Ground-space overlaps and the gap of a 5-state chain with a matrix-product ground state

On an infinite chain with the states |0⟩, |1⟩, |2⟩, |3⟩, |4⟩, Ω has amplitudes ⋯A(s₁)A(s₂)⋯, where
A(0) = [[0,0,1], [0,0,1], [−2,0,0]]
A(1) = [[1,−1,0], [1,3,0], [0,0,1]]
A(2) = [[0,0,2], [0,0,0], [0,1,0]]
A(3) = [[0,0,1], [0,0,2], [1,0,0]]
A(4) = [[1,1,0], [2,−1,0], [0,0,1]]
In H = Σhᵢ, each h projects 2 adjacent sites on the kernel of their density matrix in Ω. Bound the bulk gap Δ.

All bounds are rounded outwards (lower ones down, upper ones up). Percentages come from the printed bounds.

The entries of A(s₁)A(s₂) give the 2-site states that occur in Ω:
(1,1): −2|00⟩ + |03⟩ − |14⟩ − 4|20⟩ + 2|23⟩ − 2|30⟩ + |33⟩ + 2|41⟩ + 3|44⟩
(1,2): |02⟩ − 4|11⟩ + 2|14⟩ + 2|22⟩ + |32⟩ + 2|41⟩
(1,3): |01⟩ + |04⟩ + 2|12⟩ − |13⟩ + 2|21⟩ + 2|24⟩ + |31⟩ + |34⟩ + 2|40⟩ + 2|42⟩ + 3|43⟩
(2,1): −2|00⟩ + |03⟩ + 4|11⟩ + 7|14⟩ − 4|30⟩ + 2|33⟩ + |41⟩
(2,2): |02⟩ + 8|11⟩ − 2|14⟩ + 2|32⟩ − 5|41⟩ + 3|44⟩
(2,3): |01⟩ + |04⟩ + 4|10⟩ + 2|12⟩ + 7|13⟩ + 2|31⟩ + 2|34⟩ + |40⟩ + 4|42⟩
(3,1): −2|01⟩ − 2|04⟩ − 2|10⟩ + |13⟩ + |21⟩ + 2|24⟩ + |31⟩ + |34⟩ − 2|40⟩ + |43⟩
(3,2): 2|01⟩ − 2|04⟩ + |12⟩ + 3|21⟩ − |24⟩ − |31⟩ + |34⟩ + |42⟩
(3,3): −2|00⟩ − 4|02⟩ − 2|03⟩ + |11⟩ + |14⟩ + |20⟩ + 2|23⟩ + |30⟩ + 2|32⟩ + |33⟩ + |41⟩ + |44⟩
They span 9 of 25 dimensions. Products of length 2 span all 3×3 matrices and 3 sites have exactly 9 zero-energy states. So on any longer stretch those differ only by their end indices, and Ω is the infinite chain's only one.

Lower bounds. Let εₘ be the least nonzero level of m consecutive terms with open ends. Terms more than 1 apart commute, so their products are ≥ 0, and ‖h‖ ≤ 1. Squaring the block and adding its translates, as Knabe did, then gives Δ ≥ (mεₘ − 1)/(m − 1), which no length below makes positive. A semidefinite program also looks for a γ for which H² − γH splits into positive m-term pieces and positive distant products, so Δ ≥ γ.
m | largest matrix | εₘ ≥ | unknowns in the program | γ | seconds
2 | 63 | 0.0777 | 72 | fails (≈ −0.45) | 0.09
3 | 313 | 0.0641 | – | not run | 0.1

The transfer map E(X) = ΣA(s)XA(s)ᵀ is [[2,0,0,2,6], [3,2,1,−4,3], [3,1,2,−4,3], [5,1,1,10,5], [5,0,0,1,2]] on X₁₁,X₁₂,X₂₁,X₂₂,X₃₃ and [[2,0,−1,2], [3,2,0,0], [−1,2,2,0], [0,0,3,2]] on X₁₃,X₂₃,X₃₁,X₃₂. From (x + 1)(x − 1)(x − 4)(x² − 5x + 12)(x⁴ − 17x³ + 49x² + 163x − 898) = 0 its top eigenvalue is λ = 12.495, with left eigenvector L = [[1,0.09672,0], [0.09672,0.9183,0], [0,0,1.065]] and right R = [[1,−0.6950,0], [−0.6950,2.969,0], [0,0,0.7594]]. The next in modulus is 4.5386e^(±0.16πi), so the correlation length is 0.987.

Inner products of n-site ground states are entries of Eⁿ, here block by block:
E²: [[44,2,2,30,34], [10,1,0,−43,13], [10,0,1,−43,13], [91,13,13,107,96], [25,1,1,22,39]]; [[5,−2,2,8], [12,4,−3,6], [2,8,5,−2], [−3,6,12,4]]
E³: [[420,36,36,406,494], [−127,−41,−42,−401,−126], [−127,−42,−41,−401,−126], [1275,146,146,1244,1351], [361,25,25,301,344]]; [[2,0,23,26], [39,2,0,36], [23,26,2,0], [0,36,39,2]]
They fix δ = ‖G_XY G_YZ − G_XYZ‖, where G projects on the zero-energy states of adjacent stretches X, Y, Z. Following Fannes, Nachtergaele and Werner, cover the chain by blocks XY of m terms, s = |X| = |Z| sites apart. Each is at least εₘ(1 − G), and those projectors add up to an operator with gap at least 1 − 2δ. Averaging over the s placements gives Δ ≥ (s/m)εₘ(1 − 2δ):
2+1+2 sites: δ ≤ 0.848, no bound
2+2+2 sites: δ ≤ 0.48, Δ ≥ (2/3)·0.0641·0.04 ≥ 0.00170
Nachtergaele's martingale method instead sorts an excitation by the leftmost site Z at which it leaves the ground space. If YZ has n sites and m terms, X is infinite and δ√n < 1, then Δ ≥ εₘ(1 − δ√n)²/m:
∞+2+1 sites: δ ≤ 0.449, δ√3 ≤ 0.778, Δ ≥ 0.0777·0.222²/2 ≥ 0.00191
∞+3+1 sites: δ ≤ 0.196, δ√4 ≤ 0.392, Δ ≥ 0.0641·0.608²/3 ≥ 0.00789

One site has density matrix [[0.10661,0,0.05721,0.00446,0], [0,0.47283,0,0,−0.16957], [0.05721,0,0.11273,0.01951,0], [0.00446,0,0.01951,0.08925,0], [0,−0.16957,0,0,0.21858]]. A single mode Σₓe^(ikx)(Oₓ − ⟨O⟩)Ω is orthogonal to Ω, so Δ is at most its energy f/S, where f and S are the Fourier sums over all x of ⟨O₀†HOₓ⟩ and of the connected Cₓ = ⟨O₀†Oₓ⟩. Cₓ and S come from unrounded values. The 9 best distinct bounds from the |s⟩⟨t|, with k the best multiple of π/2 or π/3 for each O:
O | ⟨O⟩ | C₀, C₁, C₂ | f | k | S | Δ ≤
|0⟩⟨0| | 0.107 | 0.0952, 0.00564, 0.00514 | 0.1140 − 0.005270 cos k | 0 | 0.1169 | 0.931
|1⟩⟨0| | 0 | 0.107, 0.0150, 0.00463 | 0.12132 + 0.0085151 cos k | 0 | 0.14817 | 0.877
|1⟩⟨1| | 0.473 | 0.249, 0.0391, 0.00154 | 0.1993 − 0.01665 cos k | 0 | 0.3146 | 0.581
|1⟩⟨2| | 0 | 0.113, 0.0176, 0.00583 | 0.1327 + 0.009112 cos k | 0 | 0.1591 | 0.892
|1⟩⟨3| | 0 | 0.0892, 0.0163, 0.00270 | 0.0949 + 0.0116 cos k | 0 | 0.128 | 0.833
|1⟩⟨4| | −0.170 | 0.190, 0.0625, 0.0314 | 0.128 − 0.00604 cos k | 0 | 0.405 | 0.302
|2⟩⟨0| | 0.0572 | 0.103, −0.00354, −0.00354 | 0.116 − 0.0159 cos k | π/3 | 0.108 | 1.01
|4⟩⟨1| | −0.170 | 0.444, 0.0625, 0.0314 | 0.432 − 0.00879 cos k | 0 | 0.660 | 0.642
|4⟩⟨3| | 0 | 0.0892, 0.00443, 0.00379 | 0.1002 + 0.005512 cos k | 0 | 0.1084 | 0.976
Optimizing a plane wave of one tensor that replaces the A's on 1, 2, 3 sites (36, 180, 900 parameters, 8 s) gives Δ ≤ 0.0522, 0.0457, 0.0452 at k = 0.

So 0.00789 ≤ Δ ≤ 0.0452, a width of 83% of the upper bound. Overlapping blocks reach 3.8% of the upper bound, and the martingale method 17%.